Zero-point energy of ⁷Li⁶³Cu from local energies

The ¹Σ⁺ state of ⁷Li⁶³Cu, not rotating, is modelled in cm⁻¹ on the whole line by

H = −2.212 d²/dx² + V, V = 15910y² − 600y³ + 600y⁴, y = 1 − e⁻ˣ < 1.

Here x = 0.91(r − 2.315) for a bond length r in Å, and the reduced mass 6.3123 u gives the kinetic coefficient K = 2.212. V was fitted to CCSD(T)/def2-TZVPP energies from 1.89 to 2.99 Å (rms error 2 cm⁻¹ about its unrounded minimum) and made to keep a single well outside that range; the rounded numbers define H.

Enclose the lowest eigenvalue E₀, and test the spectroscopic formulas for ⁷Li⁶³Cu against it. All claims are about this model, not about experiment.

Bounds, including any figure marked "at least", are rounded outwards (lower ones down, upper ones up). Slacks and percentages come from the printed numbers.

Expanding, V = 15910(x² − 1.038x³ + 0.6776x⁴ + …). Perturbation theory then gives levels Y₀₀ + ωₑ(v + ½) − ωₑxₑ(v + ½)², with ωₑ = 2√(2.212·15910) = 375.195522, ωₑxₑ = 2.217899 and Dunham's constant Y₀₀ = 0.041021.

A Morse curve D(y − η)² has levels (2v + 1)√(KD)(1 − η) − K(v + ½)². With D = 15760 and η = 0, V minus that curve is about 150y² − 600y³ + 600y⁴, which is at least −0.001 (lowest at y = 0.000). So

E₀ ≥ √(2.212·15760) − 2.212/4 − 0.001 ≥ 186.15.

For A = d/dx + W(y), H = K A†A + U with U = V − KW² + K(1 − y)dW/dy, so E₀ ≥ min U. A linear W repeats the Morse comparison. A term wy² in W would cancel the −600y³ at w ≈ −1.60, and keeps U bounded below for |w| < √(600/2.212) = 16.5. Take

W = −0.51883 + 84.837y − 1.596y²,
U ≈ 187.064 + 0.006551y − 7.067y² − 0.9911y³ + 594.4y⁴.

U has minima 187.0429 at y = −0.077 and 187.0431 at y = 0.077, so E₀ ≥ 187.042. That removes 96% of the Morse bound's slack. It is still 0.042 under the best upper bound below, 187.0839794. In an uncertified grid solution the discarded K⟨A†A⟩ accounts for 2.5×10⁻⁵ cm⁻¹, and the rest is the mean of U above the bound.

From above, take φ = exp(−84.37x − 84.9e⁻ˣ). Integrating by parts, 169.8⟨yⁿ⁺¹⟩ = (1.06 − n)⟨yⁿ⟩ + n⟨yⁿ⁻¹⟩, so ⟨y⟩ = 0.006243, ⟨y²⟩ = 0.0058914874, ⟨y³⟩ = 4.0914×10⁻⁵ and ⟨y⁴⟩ = 0.00010362. The kinetic energy is 2.212·84.37/2, and

E₀ ≤ ⟨H⟩ ≈ 93.313220 + 93.733564 − 0.024549 + 0.062173, at most 187.08441.

The local energy Hφ/φ ≈ 187.177 + 11.27y − 34.12y² − 600y³ + 600y⁴ has variance σ² = 0.49437. Also V ≥ 15770(y − 0.0002)² − 1, which puts E₁ above 554.2. Temple's inequality, E₀ ≥ ⟨H⟩ − σ²/(E₁ − ⟨H⟩), then lowers ⟨H⟩ by 0.49437/(554.2 − 187.08441) ≈ 0.001347, to E₀ ≥ 187.08306.

Now multiply φ by a polynomial F(y). Any positive ψ gives Barta's bound E₀ ≥ min Hψ/ψ, which is the factorization with W = −ψ′/ψ; a linear program chooses F for it. Temple's bound uses the F of lowest energy (Ritz's). Each slack is the distance below 187.0839794, relative to the anharmonic shift |E₀ − ωₑ/2| = 0.514.

degree ≤ | Barta | slack | Temple | slack | Ritz (upper) | time
0 | 112.56 | 14500% | 187.08306 | 0.18% | 187.08441 | 200 ms
2 | 164.32 | 4430% | 187.08305 | 0.18% | 187.08441 | 300 ms
4 | none better | – | 187.0839793 | 1.9×10⁻⁵% | 187.0839794 | 500 ms
6 | none better | – | 187.0839793 | 1.9×10⁻⁵% | 187.0839794 | 800 ms
8 | none better | – | 187.0839793 | 1.9×10⁻⁵% | 187.0839794 | 1.8 s

As x → ∞ (y → 1) the local energy tends to V(1) − Kp² = 15910 − 2.212·84.37² = 164.3272572 for every F that is positive at y = 1, because φ decays faster than the true state. No Barta bound of this form can pass that value.

No Barta bound in the table passes Temple's for φ alone. For ⁷Li⁶³Cu the best enclosure is 187.0839793 ≤ E₀ ≤ 187.0839794 cm⁻¹. Hence ωₑ/2 = 187.598 is too high by at least 0.51, ωₑ/2 − ωₑxₑ/4 = 187.0433 is too low by at least 0.040 and ωₑ/2 − ωₑxₑ/4 + Y₀₀ = 187.084307 is too high by at least 0.00032.

Gaps and ratios use the printed bounds unless stated. Intermediate decimals and uncertified values are each rounded from full precision, but the tested formulas use the printed constants. The final lower bound is the table's at degree 4, and the worked certificates are lower rungs.